Order of two Bloch levels at M in a simple cubic lattice with space group P4̄3m

A particle in the infinite continuum has H = −∇² + V, with

V = −0.3 C₁ − 2 C₂ + 0.5 C₃
C₁ = cos(x + y) + cos(x − y) + cyclic
C₂ = sin x sin y sin z
C₃ = cos 2x cos y + cos 2x cos z + cyclic

Lengths are in units of a/2π and energies of (2πħ/a)²/2m, for a cube of side a. Reciprocal vectors G = (h, j, l) have integer entries, and |G|² = h² + j² + l².

At Bloch vector k = (1/2, 1/2, 0), sector A is even under (x, y, z) → (−y, −x, z), and odd under (−y, x, −z). Sector B is even under (y, x, z), and odd under (−y, −x, z). Bound their lowest levels, E_A and E_B, and Δ = E_B − E_A. “+ cyclic” adds the two images, under x → y → z → x, of all the terms before it in its sum.

Bounds are rounded outwards (lower ones down, upper ones up), and each term in a sum's upper bound is rounded up. Percentages, and bounds on Δ for this V, come from the printed numbers.

Term by term V ≥ −(0.3×6 + 2×1 + 0.5×6) = −6.8, and subdividing the cell proves V ≥ v = −4.81.

Sector A has symmetrized waves of kinetic energy 0.5, 1.5, 1.5, …, of which 13 are needed.

function | kinetic energy t | mean square
f₁ = sin(x/2) sin(y/2) | 0.5 | 1/4
f₂ = sin(x/2) sin(y/2) cos z | 1.5 | 1/8
f₃ = cos(x/2) cos(y/2) sin z | 1.5 | 1/8
f₄ = sin(3x/2) sin(y/2) + sin(x/2) sin(3y/2) | 2.5 | 1/2
f₅ = sin(3x/2) sin(y/2) cos z + sin(x/2) sin(3y/2) cos z | 3.5 | 1/4
f₆ = cos(3x/2) cos(y/2) sin z + cos(x/2) cos(3y/2) sin z | 3.5 | 1/4
f₇ = sin(3x/2) sin(3y/2) | 4.5 | 1/4
f₈ = sin(x/2) sin(y/2) cos 2z | 4.5 | 1/8
f₉ = cos(3x/2) cos(3y/2) sin z | 5.5 | 1/8
f₁₀ = sin(5x/2) sin(y/2) + sin(x/2) sin(5y/2) | 6.5 | 1/2
f₁₁ = sin(3x/2) sin(y/2) cos 2z + sin(x/2) sin(3y/2) cos 2z | 6.5 | 1/4
f₁₂ = sin(5x/2) sin(y/2) cos z + sin(x/2) sin(5y/2) cos z | 7.5 | 1/4
f₁₃ = sin(5x/2) sin(3y/2) + sin(3x/2) sin(5y/2) | 8.5 | 1/2

C₁f₁ = (1/2) f₁ − 2 f₂ − (1/2) f₄ + f₅ + (1/2) f₇
C₂f₁ = (1/4) f₃ − (1/4) f₆ + (1/4) f₉
C₃f₁ = (1/4) f₄ − (1/2) f₅ − (1/2) f₇ − f₈ − (1/4) f₁₀ + (1/2) f₁₁ + (1/2) f₁₂ + (1/4) f₁₃
Vf₁ = −0.15 f₁ + 0.6 f₂ − 0.5 f₃ + 0.275 f₄ − 0.55 f₅ + 0.5 f₆ − 0.4 f₇ − 0.5 f₈ − 0.5 f₉ − 0.125 f₁₀ + 0.25 f₁₁ + 0.25 f₁₂ + 0.125 f₁₃

So f₁ has energy θ = 0.5 − 0.15 = 0.35, and squared couplings (after normalization) w₂ = 0.6²/2 = 0.18, w₃ = 0.5²/2 = 0.125, w₄ = 0.275²×2 = 0.15125, w₅ = 0.55² = 0.3025, w₆ = 0.5² = 0.25, w₇ = 0.4² = 0.16, w₈ = 0.5²/2 = 0.125, w₉ = 0.5²/2 = 0.125, w₁₀ = 0.125²×2 = 0.03125, w₁₁ = 0.25² = 0.0625, w₁₂ = 0.25² = 0.0625 and w₁₃ = 0.125²×2 = 0.03125. Orthogonal to f₁, H ≥ t + v ≥ 1.5 − 4.81 = −3.31. By the Schur complement, any E below −3.31 with Σ w/(t + v − E) ≤ θ − E is a lower bound. At E = −3.41 the sum is 0.305/0.1 + 0.15125/1.1 + 0.5525/2.1 + 0.285/3.1 + 0.125/4.1 + 0.09375/5.1 + 0.0625/6.1 + 0.03125/7.1 ≤ 3.050 + 0.138 + 0.264 + 0.092 + 0.031 + 0.019 + 0.011 + 0.005 = 3.610, and θ − E = 3.76, so E_A ≥ −3.41. Temple's inequality gives nothing from f₁, since −3.31, the bound on the sector's second level, doesn't exceed θ. V averages −0.4 in f₂, so f₁ + u f₂ has energy (0.35 + 0.6 u + 0.55 u²)/(1 + 0.5 u²), and u = −0.64 gives E_A ≤ 0.16.

Sector B starts at t = 0.5, 1.5, 1.5, …, of which 13 are needed.

function | t | mean square
g₁ = sin(x/2 + y/2) | 0.5 | 1/2
g₂ = sin(x/2 + y/2) sin z | 1.5 | 1/4
g₃ = sin(3x/2 + y/2) + sin(x/2 + 3y/2) | 2.5 | 1
g₄ = sin(3x/2 − y/2) − sin(x/2 − 3y/2) | 2.5 | 1
g₅ = sin(3x/2 + y/2) cos z + sin(x/2 + 3y/2) cos z | 3.5 | 1/2
g₆ = sin(3x/2 − y/2) sin z − sin(x/2 − 3y/2) sin z | 3.5 | 1/2
g₇ = sin(3x/2 − y/2) cos z − sin(x/2 − 3y/2) cos z | 3.5 | 1/2
g₈ = sin(3x/2 + 3y/2) | 4.5 | 1/2
g₉ = sin(3x/2 + 3y/2) sin z | 5.5 | 1/4
g₁₀ = sin(5x/2 − y/2) − sin(x/2 − 5y/2) | 6.5 | 1
g₁₁ = sin(3x/2 + y/2) cos 2z + sin(x/2 + 3y/2) cos 2z | 6.5 | 1/2
g₁₂ = sin(5x/2 + y/2) cos z + sin(x/2 + 5y/2) cos z | 7.5 | 1/2
g₁₃ = sin(5x/2 + 3y/2) + sin(3x/2 + 5y/2) | 8.5 | 1

C₁g₁ = −(1/2) g₁ + (1/2) g₄ + g₅ + (1/2) g₈
C₂g₁ = (1/4) g₂ + (1/4) g₆ − (1/4) g₉
C₃g₁ = −(1/4) g₃ − (1/2) g₇ + (1/4) g₁₀ + (1/2) g₁₁ + (1/2) g₁₂ + (1/4) g₁₃
Vg₁ = 0.15 g₁ − 0.5 g₂ − 0.125 g₃ − 0.15 g₄ − 0.3 g₅ − 0.5 g₆ − 0.25 g₇ − 0.15 g₈ + 0.5 g₉ + 0.125 g₁₀ + 0.25 g₁₁ + 0.25 g₁₂ + 0.125 g₁₃

Here θ = 0.5 + 0.15 = 0.65, and w₂ = 0.5²/2 = 0.125, w₃ = 0.125²×2 = 0.03125, w₄ = 0.15²×2 = 0.045, w₅ = 0.3² = 0.09, w₆ = 0.5² = 0.25, w₇ = 0.25² = 0.0625, w₈ = 0.15² = 0.0225, w₉ = 0.5²/2 = 0.125, w₁₀ = 0.125²×2 = 0.03125, w₁₁ = 0.25² = 0.0625, w₁₂ = 0.25² = 0.0625 and w₁₃ = 0.125²×2 = 0.03125. E must stay below 1.5 − 4.81 = −3.31. At E = −3.35 the sum is 0.125/0.04 + 0.07625/1.04 + 0.4025/2.04 + 0.0225/3.04 + 0.125/4.04 + 0.09375/5.04 + 0.0625/6.04 + 0.03125/7.04 ≤ 3.125 + 0.074 + 0.198 + 0.008 + 0.031 + 0.019 + 0.011 + 0.005 = 3.471, and θ − E = 4, so E_B ≥ −3.35. Temple fails, as −3.31 ≤ θ. V averages 0.15 in g₂, so g₁ + u g₂ has energy (0.65 − 0.5 u + 0.825 u²)/(1 + 0.5 u²), and u = 0.45 gives E_B ≤ 0.54.

So far −3.51 ≤ Δ ≤ 3.95, which leaves the order open. Now let P project on a sector's n functions of least kinetic energy, listed above or not. Ritz's upper bound ignores the rest. Schur's lower bound keeps the couplings to them, but lowers V to −4.81 among them. Aronszajn's lowers W = V + 4.81 ≥ 0 to WP(PWP)⁻¹PW, and also bounds the second level, which Temple's inequality needs.

sector | n | Ritz (upper) | Schur | Aronszajn | Temple | (upper − best lower)/splitting | time
A | 1 | 0.35 | −3.41 | −3.33 | no bound | 470% | 4 ms
A | 3 | 0.06 | −2.59 | −2.38 | no bound | 312% | 4 ms
A | 9 | −0.35 | −0.83 | −0.75 | −2.40 | 51% | 5 ms
A | 23 | −0.530 | −0.569 | −0.565 | −0.801 | 4.5% | 6 ms
A | 55 | −0.55455 | −0.55532 | −0.55528 | −0.56673 | 0.093% | 11 ms
A | 124 | −0.5551733 | −0.5551762 | −0.5551761 | −0.5552602 | 0.00036% | 32 ms
B | 1 | 0.65 | −3.35 | −3.32 | no bound | 507% | 4 ms
B | 3 | 0.54 | −2.44 | −2.35 | no bound | 369% | 4 ms
B | 9 | 0.30 | −0.51 | −0.40 | no bound | 89% | 5 ms
B | 20 | 0.251 | 0.198 | 0.201 | 0.070 | 6.4% | 6 ms
B | 49 | 0.2285 | 0.2271 | 0.2271 | 0.2161 | 0.18% | 13 ms
B | 117 | 0.227583 | 0.227559 | 0.227560 | 0.227159 | 0.0029% | 39 ms
B | 264 | 0.22756388 | 0.22756384 | 0.22756384 | 0.22756286 | 5.1×10⁻⁶% | 0.2 s

Hence 0.78273714 ≤ Δ ≤ 0.78273998, and A is lower. Among all the levels at this k (uncertified), E_A is band 1 and E_B is shared by bands 3 and 4.

First-order perturbation theory gives Δ = 0.3. Second order gives 0.35 − 0.305/1 − 0.15125/2 − 0.5525/3 − 0.285/4 − 0.125/5 − 0.09375/6 − 0.0625/7 − 0.03125/8 ≈ −0.3395 for A, which is provably too high, by about 28% of |Δ|. For B it gives 0.65 − 0.125/1 − 0.07625/2 − 0.4025/3 − 0.0225/4 − 0.125/5 − 0.09375/6 − 0.0625/7 − 0.03125/8 ≈ 0.2936, which is provably too high, by about 8.4% of |Δ|.

With λV in place of V, the two unrounded second-order sums predict Δ ≈ 0.3 λ + 0.3331 λ².

λ | predicted | certified Δ
−1 | 0.0331 | [−0.112, −0.111]
0.25 | 0.0958 | [0.0993, 0.0994]
0.5 | 0.233 | [0.259, 0.260]
1 | 0.633 | [0.782, 0.783]
2 | 1.93 | [2.24, 2.25]
4 | 6.53 | [5.55, 5.56]